Ground-state bootstrap of a chain of double wells

On the whole of ℝ⁴, with ħ = 1, H = ½(p_x² + p_y² + p_z² + p_w²) + V and
  V = −(x² + y² + z² + w²) + (x⁴ + y⁴ + z⁴ + w⁴) + 0.5(z − w)² + 0.5[(x − y)² + (y − z)²].
Bound the ground energy E₀ on both sides.

Bounds, including derived ones, are rounded outwards (lower ones down, upper ones up). Widths and growth factors come from the printed numbers, and keep two significant digits.

Expanded, V = x⁴ + y⁴ + z⁴ + w⁴ − 0.5x² − xy − yz − zw − 0.5w². The ground state is invariant under (x, y, z, w) → (−x, −y, −z, −w) and (x, y, z, w) → (w, z, y, x). The partial derivatives of V are
  V_x = 4x³ − x − y
  V_y = 4y³ − x − z
  V_z = 4z³ − y − w
  V_w = 4w³ − z − w
Stationarity, ⟨[H, O]⟩ = 0, gives
  O = xp_x: ⟨p_x²⟩ = 4⟨x⁴⟩ − ⟨x²⟩ − ⟨xy⟩
  O = yp_y: ⟨p_y²⟩ = 4⟨y⁴⟩ − ⟨xy⟩ − ⟨yz⟩
  O = xp_y − yp_x: −4⟨x³y⟩ + 4⟨xy³⟩ − ⟨x²⟩ + ⟨xy⟩ − ⟨xz⟩ + ⟨y²⟩ = 0
  O = xp_z − zp_x: −4⟨x³z⟩ + 4⟨xz³⟩ − ⟨xy⟩ + ⟨xz⟩ − ⟨xw⟩ + ⟨yz⟩ = 0
  O = yp_w − wp_y: −4⟨y³w⟩ + 4⟨yw³⟩ + ⟨xw⟩ − ⟨yz⟩ − ⟨yw⟩ + ⟨zw⟩ = 0
  O = zp_w − wp_z: −4⟨z³w⟩ + 4⟨zw³⟩ + ⟨yw⟩ − ⟨z²⟩ − ⟨zw⟩ + ⟨w²⟩ = 0
So E₀ = ⟨ε⟩, with ε = 3x⁴ + 3y⁴ + 3z⁴ + 3w⁴ − x² − 2xy − 2yz − 2zw − w².

Every state has ⟨O†O⟩ ≥ 0, and the ground state also has ⟨O†[H, O]⟩ ≥ 0, as O cannot lower its energy. For O = ∂_x + W, with a polynomial W, these are ⟨P⟩ ≥ 0 and ⟨N⟩ ≥ 0, where
  P = xV_x + W² − W_x, N = ½V_xx − 2WV_x + 0.5|∇W|², and likewise in the other variables.

From below:
  O = ∂_x + 1.1x − 0.4y − 0.1z: P₁ = 4x⁴ + 0.21x² − 1.88xy − 0.22xz + 0.16y² + 0.08yz + 0.01z² − 1.1
  O = ∂_y − 0.4x + 1.3y − 0.4z − 0.1w: P₂ = 4y⁴ + 0.16x² − 2.04xy + 0.32xz + 0.08xw + 1.69y² − 2.04yz − 0.26yw + 0.16z² + 0.08zw + 0.01w² − 1.3
  O = ∂_z − 0.1x − 0.4y + 1.3z − 0.4w: P₃ = 4z⁴ + 0.01x² + 0.08xy − 0.26xz + 0.08xw + 0.16y² − 2.04yz + 0.32yw + 1.69z² − 2.04zw + 0.16w² − 1.3
  O = ∂_w − 0.1y − 0.4z + 1.1w: P₄ = 4w⁴ + 0.01y² + 0.08yz − 0.22yw + 0.16z² − 1.88zw + 0.21w² − 1.1
  ε − 0.5P₁ − 0.5P₂ − 0.5P₃ − 0.5P₄ = x⁴ + y⁴ + z⁴ + w⁴ − 1.19x² − 0.08xy + 0.08xz − 0.08xw − 1.01y² − 0.04yz + 0.08yw − 1.01z² − 0.08zw − 1.19w² + 2.4
This is 1.03 plus a sum of squares, whose exact Gram matrix has size 11.
Hence E₀ ≥ 1.03.

From above:
  O = ∂_x + 2.8x − 0.1y: N₅ = −22.4x⁴ + 0.8x³y + 11.6x² + 5.4xy − 0.2y² + 3.425
  O = ∂_y − 0.1x + 2.8y − 0.1z: N₆ = 0.8xy³ − 22.4y⁴ + 0.8y³z − 0.2x² + 5.6xy − 0.4xz + 6y² + 5.6yz − 0.2z² + 3.93
  O = ∂_z − 0.1y + 2.8z − 0.1w: N₇ = 0.8yz³ − 22.4z⁴ + 0.8z³w − 0.2y² + 5.6yz − 0.4yw + 6z² + 5.6zw − 0.2w² + 3.93
  O = ∂_w − 0.1z + 2.8w: N₈ = 0.8zw³ − 22.4w⁴ − 0.2z² + 5.4zw + 11.6w² + 3.425
  −ε − 0.17N₅ − 0.17N₆ − 0.17N₇ − 0.17N₈ = 0.808x⁴ − 0.136x³y − 0.136xy³ + 0.808y⁴ − 0.136y³z − 0.136yz³ + 0.808z⁴ − 0.136z³w − 0.136zw³ + 0.808w⁴ − 0.938x² + 0.13xy + 0.068xz − 0.952y² + 0.096yz + 0.068yw − 0.952z² + 0.13zw − 0.938w² − 2.5007
This is −3.74 plus a sum of squares, whose exact Gram matrix has size 10.
Hence E₀ ≤ 3.74.

Give weight 1 to x, y, z and w and weight 2 to each momentum. Both conditions, for all O up to a total weight, and stationarity, for products of two such O, form a semidefinite program in the moments. Its least and greatest ⟨H⟩ bound E₀, and its duals are checked exactly. The width between the bounds is relative to the zero-point energy, E₀ − min V ≈ 3.28.

constraints | free moments | lower | upper | width | seconds
⟨V⟩ with position moments only | 25 | −1.0001 | none | — | 0.05
weight 2, without ⟨O†[H, O]⟩ ≥ 0 | 23 | 1.15 | none | — | 0.07
weight 2 (19 operators) | 23 | 1.15 | 3.59 | 0.74 | 0.09
weight 3 (55 operators) | 79 | 2.262 | 2.46 | 0.060 | 0.8
weight 4 (140 operators) | 209 | 2.27815 | 2.2826 | 0.0014 | 13

Trial states give E₀ ≤ 2.366 (Hartree product) and E₀ ≤ 2.27826 (15 oscillator states a variable). The bootstrap's upper bound passes the first at weight 4.

With constraints left out at weight 3, each bound's distance from the opposite end of the best interval, [2.27815, 2.27826], grows by the factor in brackets:

restriction | lower | upper
momenta appear in no product | 2.248 (×1.9) | 3.47 (×6.6)
no O above weight 2 mixes variables | 2.255 (×1.4) | 2.51 (×1.3)
⟨O†O⟩ only without momenta | 0.04 (×140) | 3.50 (×6.7)
no O of weight 3 acts on x or w | 1.68 (×37) | 3.03 (×4.1)
no O of weight 3 acts on y or z | 1.77 (×31) | 3.02 (×4.1)

The same constraints bound other means. The further columns are uncertified.

mean of | certified at weight 3 | a loose optimum at weight 2, without ⟨O†[H, O]⟩ ≥ 0 | Hartree product state
x² | [0.314, 0.366] | 0.58 | 0.33
y² | [0.290, 0.331] | 0.53 | 0.29
xy | [0.043, 0.095] | 0.24 | 0 within 10⁻⁴
yw | [−0.006, 0.053] | 0.14 | 0 within 10⁻⁴
x⁴ | [0.294, 0.333] | 0.34 | 0.28
p_x² | [0.795, 0.881] | 0.53 | 0.80

The covariance of x and y is in [0.043, 0.095], so they are correlated. The variance of x is at least 0.314, so the dipole sum rule makes its polarizability at least 4 × 0.314² ≥ 0.394. The harmonic approximation min V + ½Σω, with min V ≈ −1 and ω ≈ 2, 2.14, 2.45, 2.72, gives 3.655, which is provably too high.